Bottom of the lowest band, from local energies, in a rhombohedral lattice with space group R3c

A particle in the infinite continuum has H = −∇² + V, where

V = −C₁ + 0.4 C₂
C₁ = sin(x − 2z) − sin(y + 2z) − sin(x − y + 2z)
C₂ = cos(3x − 2y − z) − cos(3x − y + z) − cos(2x − 3y − z) + cos(2x + y + z) + cos(x − 3y + z) − cos(x + 2y − z)

The coordinates are the phases bᵢ·r of the conventional cell's reciprocal basis, so ∇² = ∂x² + ∂x∂y + ∂y² + 0.75∂z², with energies in units of ħ²b₁²/2m. Reciprocal vectors G = (h, j, l) have integer entries with j + l − h divisible by 3, and |G|² = h² + hj + j² + 0.75l². Bound the least energy E₀, which is measured from V's mean.

Bounds are rounded outwards (lower ones down, upper ones up). Percentages come from the printed numbers.

Term by term V ≥ −(1×3 + 0.4×6) = −5.4, and subdividing the cell proves V ≥ v = −3.05. To improve on E₀ ≥ −3.05, write H = (∇ + ∇S)†·(∇ + ∇S) + ε, with S real and periodic. Here ε = V + ∇²S − |∇S|² is the local energy of exp(−S). The first term is nonnegative and annihilates exp(−S), so min ε ≤ E₀ ≤ max ε (Barta).

Build S from C₁ and C₂. Each symmetrized wave C below has −∇²C = tC, so its coefficient in ∇Cᵢ·∇Cⱼ is that in CᵢCⱼ times (tᵢ + tⱼ − t)/2.

wave | t | size at most
C₁ | 4 | 3
C₂ | 7.75 | 6
C₃ = cos(2x − y) + cos(x − 2y) + cos(x + y) | 3 | 3
C₄ = cos(x − 2z) + cos(y + 2z) + cos(x − y + 2z) | 4 | 3
C₅ = sin(3x − 2y − z) + sin(3x − y + z) − sin(2x − 3y − z) − sin(2x + y + z) − sin(x − 3y + z) − sin(x + 2y − z) | 7.75 | 6
C₆ = [sin(2x − y) − sin(x − 2y) − sin(x + y)] cos 3z | 9.75 | 3
C₇ = cos(3x − 2y + 2z) + cos(3x − y − 2z) + cos(2x − 3y + 2z) + cos(2x + y − 2z) + cos(x − 3y − 2z) + cos(x + 2y + 2z) | 10 | 6
C₈ = cos(4x − 2y) + cos(2x − 4y) + cos(2x + 2y) | 12 | 3
C₉ = cos(x + 4z) + cos(y − 4z) + cos(x − y − 4z) | 13 | 3
C₁₀ = sin(4x − 3y + z) + sin(4x − y − z) − sin(3x − 4y + z) − sin(3x + y − z) − sin(x − 4y − z) − sin(x + 3y + z) | 13.75 | 6
C₁₁ = cos(2x − 4z) + cos(2y + 4z) + cos(2x − 2y + 4z) | 16 | 3
C₁₂ = [sin(4x − 2y) − sin(2x − 4y) − sin(2x + 2y)] cos 3z | 18.75 | 3
C₁₃ = cos(4x − 2z) + cos(4y + 2z) + cos(4x − 4y + 2z) | 19 | 3
C₁₄ = cos(5x − 4y) + cos(5x − y) + cos(4x − 5y) + cos(4x + y) + cos(x − 5y) + cos(x + 4y) | 21 | 6
C₁₅ = cos(6x − 3y) + cos(3x − 6y) + cos(3x + 3y) | 27 | 3
C₁₆ = cos(5x + 2z) + cos(5y − 2z) + cos(5x − 5y − 2z) | 28 | 3
C₁₇ = cos(6x − 4y − 2z) + cos(6x − 2y + 2z) + cos(4x − 6y − 2z) + cos(4x + 2y + 2z) + cos(2x − 6y + 2z) + cos(2x + 4y − 2z) | 31 | 6

C₁² = 3/2 + C₃ − C₉ − (1/2) C₁₁, so |∇C₁|² = 6 + (5/2) C₃ + (5/2) C₉ + 2 C₁₁
C₁C₂ = −(1/2) C₅ + C₆ − (1/2) C₁₀ + C₁₂, so ∇C₁·∇C₂ = −C₅ + C₆ + (1/2) C₁₀ − (7/2) C₁₂
C₂² = 3 − C₃ − C₄ + C₇ − C₈ − C₁₃ + C₁₄ − C₁₅ − C₁₆ + (1/2) C₁₇, so |∇C₂|² = 93/4 − (25/4) C₃ − (23/4) C₄ + (11/4) C₇ − (7/4) C₈ + (7/4) C₁₃ − (11/4) C₁₄ + (23/4) C₁₅ + (25/4) C₁₆ − (31/8) C₁₇

For S = s₁C₁ + s₂C₂, ε has mean −6 s₁² − 23.25 s₂², and its terms include C₁ times −1 − 4 s₁ and C₂ times 0.4 − 7.75 s₂.

The coefficients −0.25 and 8/155 would make ∇²S cancel V. Tuned for a term-by-term estimate, S = −0.18 C₁ + 0.051 C₂ gives
ε = −0.25487325 − 0.28 C₁ + 0.00475 C₂ − 0.06474375 C₃ + 0.01495575 C₄ − 0.01836 C₅ + 0.01836 C₆ − 0.00715275 C₇ + 0.00455175 C₈ − 0.081 C₉ + 0.00918 C₁₀ − 0.0648 C₁₁ − 0.06426 C₁₂ − 0.00455175 C₁₃ + 0.00715275 C₁₄ − 0.01495575 C₁₅ − 0.01625625 C₁₆ + 0.010078875 C₁₇.
The waves add up to at most 2.2254 in size, so E₀ ≥ −2.481.

Tuned for the true minimum, S = −0.17 C₁ + 0.043 C₂ gives
ε = −0.21638925 − 0.32 C₁ + 0.06675 C₂ − 0.06069375 C₃ + 0.01063175 C₄ − 0.01462 C₅ + 0.01462 C₆ − 0.00508475 C₇ + 0.00323575 C₈ − 0.07225 C₉ + 0.00731 C₁₀ − 0.0578 C₁₁ − 0.05117 C₁₂ − 0.00323575 C₁₃ + 0.00508475 C₁₄ − 0.01063175 C₁₅ − 0.01155625 C₁₆ + 0.007164875 C₁₇.
Subdivision proves −1.076 ≤ ε ≤ 0.97 everywhere.

Since min ε is concave in S, it can be maximized numerically, and then proved by subdivision. The listed waves join S in order of their terms' sizes in the last ε above. The shortfall is measured from the upper end of −0.4326 ≤ E₀ ≤ −0.4325, which Ritz's method and a Schur complement give in 471 fully symmetric functions (the ground state is positive, so it has that symmetry).

waves in S | rounded coefficients of C₁, C₂ | E₀ ≥ | relative shortfall | time
C₁ and C₂ | −0.17, 0.044 | −1.074 | 148% | 0.2 s
+ C₃, C₉ | −0.21, 0.047 | −0.760 | 76% | 1.1 s
+ C₅, C₁₁, C₁₂ | −0.23, 0.047 | −0.618 | 43% | 1.7 s
+ C₄, C₆, C₁₀, C₁₆, C₁₇ | −0.23, 0.048 | −0.582 | 35% | 0.9 s
+ C₇, C₈, C₁₃, C₁₄, C₁₅ | −0.23, 0.049 | −0.547 | 26% | 0.98 s
+ 17 more from the previous row's ε | −0.24, 0.050 | −0.498 | 15% | 1.5 s

The dual of the first row minimizes the energy over densities subject only to the uncertainty relation ⟨−∇²⟩ ≥ 4 ⟨C₁⟩²/⟨6 + (5/2) C₃ + (5/2) C₉ + 2 C₁₁⟩ and those for other mixtures of C₁ and C₂. These means are uncertified:

mean of | relaxed density | ground state
C₁ | 1.6 | 0.7
C₂ | 0 | −0.27
−∇² | 0.58 | 0.42

Second-order perturbation theory gives −1²×(3/2)/4 − 0.4²×3/7.75 ≈ −0.43694, which is provably too low, by about 1.0% of |E₀|.